Boundary terms in a cluster bound for the attractive Hubbard model on the trellis lattice at n = 1

Spin-½ electrons move on an infinite two-dimensional lattice with sites A and B in each cell. Each cell's bonds, with the far end's cell offset in brackets, are of three types:
  α (legs): A–A(1,0), B–B(1,0), with t = 1
  β (rungs): A–B, with t = 1
  γ (between ladders): B–A(0,1), B–A(1,1), with t = 0.25
Each site has five bonds.

  H = −Σ_bonds t T_ij + Σ_sites U d_i,

with T_ij = Σ_σ (c†_iσ c_jσ + h.c.), n_i = n_i↑ + n_i↓ and d_i = n_i↑ n_i↓. Here U = −8. There is n = 1 electron per site, and e is the ground-state energy per site.

Take the cluster A00 B00 A10 B10 A11, with sites numbered 1 to 5 in that order. Sites are named by position, so B10 is site B of cell (1,0). Which equalities between the means of equivalent operators raise its lower bound on e most, starting from equal weights?

Bounds are rounded outwards (lower ones down, upper ones up). Gaps and percentages come from the printed numbers.

Averaging a ground state over the lattice's symmetries keeps its energy and gives equivalent terms equal means. All sites are equivalent. So if a cluster operator h has the same total coefficient, for each type of term, as one cell of H − μ Σ n_i, then 2e − 2μ = ⟨h⟩, which is at least the lowest level λ of h over all sectors of particle number and Sᶻ. Each bound has its own best μ, and a cluster's means refer to a mixture of the lowest states of h with the right density. The cluster has the bonds α 13 24, β 12 34, γ 25 45. Equal weights give
  h = −(T_13 + T_24) − 0.5(T_12 + T_34) − 0.25(T_25 + T_45) − 3.2(d_1 + d_2 + d_3 + d_4 + d_5) − μ[0.4(n_1 + n_2 + n_3 + n_4 + n_5)],
and e ≥ −5.0057 at μ ≈ −3.92. The largest sector has 100 states. Some of the means that should agree are (uncertified)
  d_1 0.409, d_2 0.402, d_5 0.503;
  n_1 1.000, n_2 0.990, n_5 1.020.

Upper bounds come from trial states. Uncorrelated sites, filled at random so as to minimize just the on-site terms, have energy −4. A BCS state (on-site pair amplitudes up to 0.46) gives e ≤ −4.3704. Separate strips holding 3/5 of the bonds, in matrix-product states of bond dimension 120, give e ≤ −4.4259. A gap is the distance from a lower bound to −4.4259, relative to the energy −4 + 4.4259 = 0.4259 gained over the uncorrelated sites.

If operators F and G are equivalent in the lattice, a multiple of F − G may be added to h, and the best one forces ⟨F⟩ = ⟨G⟩. Below, operators are averaged over the permutations generated by (1 3)(2 4). We write X_ij = Σ_σ (c†_iσ c_jσ + h.c.) n_i,−σ and Y_ij = Σ_σ (c†_iσ c_jσ + h.c.)(n_i,−σ − n_j,−σ)². For the five types of operator whose means disagree most, among simple ones on up to three orbitals, imposing just the most violated relation gives
  d_5 − d_2, with mean 0.101: e ≥ −4.9883;
  n_2 d_5 − n_5 d_2, with mean 0.089: e ≥ −4.9402;
  X_25 − X_52, with mean 0.061: e ≥ −4.9999;
  n_5 − n_2, with mean 0.030: e ≥ −5.0042;
  Y_13 − Y_24, with mean 0.024: e ≥ −5.0056.
Each step below makes such trials and keeps the best, reoptimizing all coefficients. An arrow is a translation, and ~ another symmetry.
step | F | G | their sites | ⟨F⟩, ⟨G⟩ before | both after | lower bound | its rise as a share of the starting gap
1 | n_2 d_5 | n_5 d_2 | B00 A11 ~ A11 B00 | 0.499, 0.410 | 0.430 | −4.9402 | 11%
2 | n_2 T_13 | n_1 T_24 | B00 A00 A10 ~ A00 B00 B10 | 1.566, 1.278 | 1.416 | −4.9289 | 1.9%
3 | n_1 | n_5 | A00 → A11 | 1.042, 0.844 | 0.993 | −4.9164 | 2.2%
4 | n_2 d_4 | n_1 d_3 | B00 B10 ~ A00 A10 | 0.098, 0.009 | 0.053 | −4.9079 | 1.5%
5 | d_5 | d_2 | A11 ~ B00 | 0.466, 0.408 | 0.439 | −4.8876 | 3.5%
6 | n_1 n_2 n_3 | n_1 n_2 n_4 | A00 B00 A10 ~ A00 B00 B10 | 0.252, 0.157 | 0.186 | −4.8810 | 1.1%
7 | X_25 | X_52 | B00 A11 ~ A11 B00 | 0.096, 0.061 | 0.071 | −4.8791 | 0.3%
8 | n_2 T_34 | n_1 T_34 | B00 A10 B10 ~ A00 A10 B10 | 0.199, 0.133 | 0.161 | −4.8775 | 0.3%
9 | n_2 | n_5 | B00 ~ A11 | 1.008, 0.995 | 1.000 | −4.8762 | 0.2%

At step 5 the largest mismatch, 0.095 between Y_13 and Y_24, would have gained 0.0059, against 0.0203 for the one kept. Steps 1, 2, 4, 6, 7 and 8 bring in operators that h did not contain. Rounded to three decimals, the final certificate, at μ = −3.659, adds to h
  −0.185(n_2 d_5 − n_5 d_2) + 0.149(n_2 T_13 − n_1 T_24) + 1.043(n_1 − n_5) + 0.83(n_2 d_4 − n_1 d_3) + 3.337(d_5 − d_2) + 0.172(n_1 n_2 n_3 − n_1 n_2 n_4) + 0.268(X_25 − X_52) + 0.077(n_2 T_34 − n_1 T_34) + 0.473(n_2 − n_5).
With 0, 1, 2, … electrons the lowest levels are about 0.00, −0.23, −2.33, −2.33, −2.434, −2.434, −2.435, −2.31, −2.30, −1.30, −1.36. The proved minimum gives e ≥ [−2.4349 − 3.659 × 2]/2 ≥ −4.8765. A separate certificate, not shown, has less rounded coefficients, and its own minimum over all particle numbers gives −4.8762.

Optimizing the weights of H's terms imposes 5 relations and gives −4.8778. Whole families, with S_i the spin at i, P_ij = c†_i↑ c†_i↓ c_j↓ c_j↑ + h.c., S_ij = ½ c†_i σ c_j + h.c. (σ being the Pauli matrices) and R_kij = c†_k↑ c†_k↓ (c_i↓ c_j↑ + c_j↓ c_i↑) + h.c., add to that:
family | more relations | lower bound | share of that gap closed
+ X_ij | 4 | −4.8709 | 1.5%
+ R_kij | 3 | −4.8746 | 0.7%
+ d_k T_ij | 3 | −4.8747 | 0.7%
+ n_k T_ij | 3 | −4.8748 | 0.7%
+ Y_ij | 1 | −4.8754 | 0.5%
+ S_k·S_ij | 3 | −4.8754 | 0.5%
+ S_i·S_j | 1 | −4.8755 | 0.5%
+ n_k S_i·S_j | 3 | −4.8766 | 0.3%
+ d_k S_i·S_j | 3 | −4.8771 | 0.2%
+ n_k n_i n_j | 1 | −4.8774 | 0.1%
+ the families on up to two orbitals together | 13 | −4.8706 | 1.6%
+ the families on up to three orbitals together | 32 | −4.8702 | 1.7%
The first eight families' largest mismatches at the optimized weights are X_25 0.093 against X_52 0.042; R_214 −0.019 against R_123 −0.084; d_1 T_23 0.037 against d_2 T_14 0.009; n_1 T_23 0.080 against n_2 T_14 0.015; Y_13 1.350 against Y_24 1.331; S_2·S_14 −0.040 against S_1·S_23 −0.048; S_2·S_4 −0.100 against S_1·S_3 −0.103; n_1 S_2·S_4 −0.101 against n_2 S_1·S_3 −0.103.
The families n_i d_j, n_i n_j, d_i d_j and P_ij, with seven relations in all, gain next to nothing alone and have no row. The last row took 0.6 s from a warm start, and the nine chosen relations reach 96% of its gain over their starting point.

The gap 0.4443 of the best bound splits among the terms of H by the difference of their uncertified means:
term | coefficient per site | mean in the bound | in the best trial state | part of the gap
d_i | −8 | 0.4268 | 0.4561 | −0.234
T_ij on α bonds | −1 | 1.3515 | 0.5282 | 0.823
T_ij on β bonds | −0.5 | 0.1479 | 0.4982 | −0.175
T_ij on γ bonds | −0.25 | 0.1209 | 0.0000 | 0.030

Result: −4.8702 ≤ e ≤ −4.4259, a gap of 104%. The lower bound comes from adding the families on up to three orbitals together, by a separate certificate that is not shown. The best mean-field energy found, −4.3704, is too high by 0.0555 to 0.4998.